Barta bounds for the 1sσ level of NeLi¹²⁺ at R = 0.6

An electron in ℝ³ has H = −½Δ − 10/r_A − 3/r_B in atomic units, with A and B fixed 0.6 apart. With ξ = (r_A+r_B)/0.6 and η = (r_B−r_A)/0.6, 1sσ is f(ξ)g(η), where f has no node and g has no node. We enclose its energy E without any integral.

Bounds are rounded outwards (lower ones down, upper ones up). Gaps come from the printed bounds.

The atomic ψ = exp(−10r_A) has Hψ/ψ = −50 − 3/r_B, which has no floor. With both cusps, exp(−10r_A − 3r_B) has Hψ/ψ = −109/2 − 30cos θ, where AB subtends θ at the electron, so −169/2 ≤ E ≤ −49/2.

For E = −(50/9)p², 2r_Ar_B(H−E) acts on fg as the sum of
X = −(ξ²−1)∂² − 2ξ∂ + p²(ξ²−1) − 7.8ξ and Y = −(1−η²)∂² + 2η∂ + p²(1−η²) − 4.2η.
X's lowest eigenvalue α and Y's lowest β grow with p and cancel at 1sσ, so α + β ≥ 0 at some p proves E ≥ −(50/9)p². By Barta's inequality they lie within the ranges of Xf/f and Yg/g for positive trial functions.

From below, take p = 3.157, t = (ξ−1)/(ξ+1) in [0,1), and f = (ξ+1)^(0.236) e^(−3.157ξ)h(t). Then Xf/f has the term (6.314×1.236 − 7.8)ξ ≥ 0.004104, and the rest is −1.7261 − 0.0557t − [t(1−t)²h″ + (1 − 14.156t + 0.528t²)h′]/h. Put h = exp(∫v dt) with v = 0.004. That makes the rest
−1.7301 + 0.0009t − 0.0021t² − (2×10⁻⁵)t³,
whose turning and end values are −1.7301 at t = 0, −1.7300 at 0.22 and −1.7313 at 1. Adding the ξ term's 0.004104, α ≥ −1.728.
Put g = exp(∫v dη) with v = 2.512 + 0.868η − 0.412η². Then Yg/g = 9.9666 − 4.2η − 9.9666η² − (1−η²)(7.1781 + 3.5368η − 1.3165η² − 0.7152η³ + 0.1697η⁴) + 2η(2.512 + 0.868η − 0.412η²)
= 2.7885 − 2.7128η + 0.2640η² + 3.4281η³ − 1.4862η⁴ − 0.7152η⁵ + 0.1697η⁶,
whose turning and end values are 1.7360 at η = −1, 3.7148 at −0.49, 1.7374 at 0.71, 1.7526 at 0.91 and 1.7360 at 1. So β ≥ 1.736, α + β ≥ 0.008, and E ≥ −(50/9)(3.157)² ≥ −55.38. Here and below, coefficients are shown rounded, but each step and value uses the exact ones.

From above, take p = 3.14, and f = (ξ+1)^(0.24) e^(−3.14ξ). Then Xf/f has the term (6.28×1.24 − 7.8)ξ ≤ −0.0128, and the rest is −1.7472 − 0.0576t, which runs from −1.7472 at t = 0 to −1.8048 at 1. Adding the ξ term's −0.0128, α ≤ −1.760.
Put g = exp(∫v dη) with v = 2.83 + 0.2η − 0.06η². Then Yg/g = 9.8596 − 4.2η − 9.8596η² − (1−η²)(8.2089 + 1.012η − 0.2996η² − 0.024η³ + 0.0036η⁴) + 2η(2.83 + 0.2η − 0.06η²)
= 1.6507 + 0.448η − 0.9511η² + 0.916η³ − 0.3032η⁴ − 0.024η⁵ + 0.0036η⁶,
whose turning and end values are −0.9400 at η = −1, 1.7404 at 0.95 and 1.7400 at 1. So β ≤ 1.741, α + β ≤ −0.019, and E ≤ −(50/9)(3.14)² ≤ −54.77.

At p = 3.157, α's floor −1.728 becomes −1.78 without the coefficient 0.004. At p = 3.157, β's floor 1.736 becomes −3.29 without the coefficient 2.512, 0.00 without the coefficient 0.868 and 0.91 without the coefficient −0.412. Without (ξ+1)^(0.236), Xf/f would fall like −1.486ξ and give no bound.

Tuning p and the polynomials in the two exponents, of the listed degrees in t and η, gives these bounds on E. It starts from a fit to the finite-difference results below. The slack is how far the floors lie under α and β at the true p.
degrees | lower | upper | gap/(−E) | slack under α, β | time
0, 0 | −193 | −20 | 314% | 0.05, 6 | 5 ms
0, 1 | −84.6 | −54.7 | 54% | 0.05, 2 | 30 ms
1, 2 | −56.9 | −54.9 | 3.6% | 0.0001, 0.2 | 70 ms
1, 3 | −55.28 | −55.00 | 0.51% | 0.0001, 0.03 | 80 ms
2, 4 | −55.057 | −55.013 | 0.080% | <10⁻⁶, 0.005 | 0.1 s
3, 6 | −55.0197 | −55.0170 | 0.0049% | <10⁻⁶, 0.0002 | 0.2 s
4, 8 | −55.01838 | −55.01806 | 0.00058% | <10⁻⁶, 2×10⁻⁵ | 0.3 s

Finite differences, uncertified, give E ≈ −55.0182 and α = −β ≈ −1.749. At degree 3, the best Yg/g touches its floor at −1.00 (weight 0.01), 0.71 (weight 0.57) and 1.00 (weight 0.42), the weights being the Lagrange multipliers of the search for the highest floor. As a distribution these have ⟨η⟩ = 0.81 and ⟨η²⟩ = 0.72, against the true 0.83 and 0.72.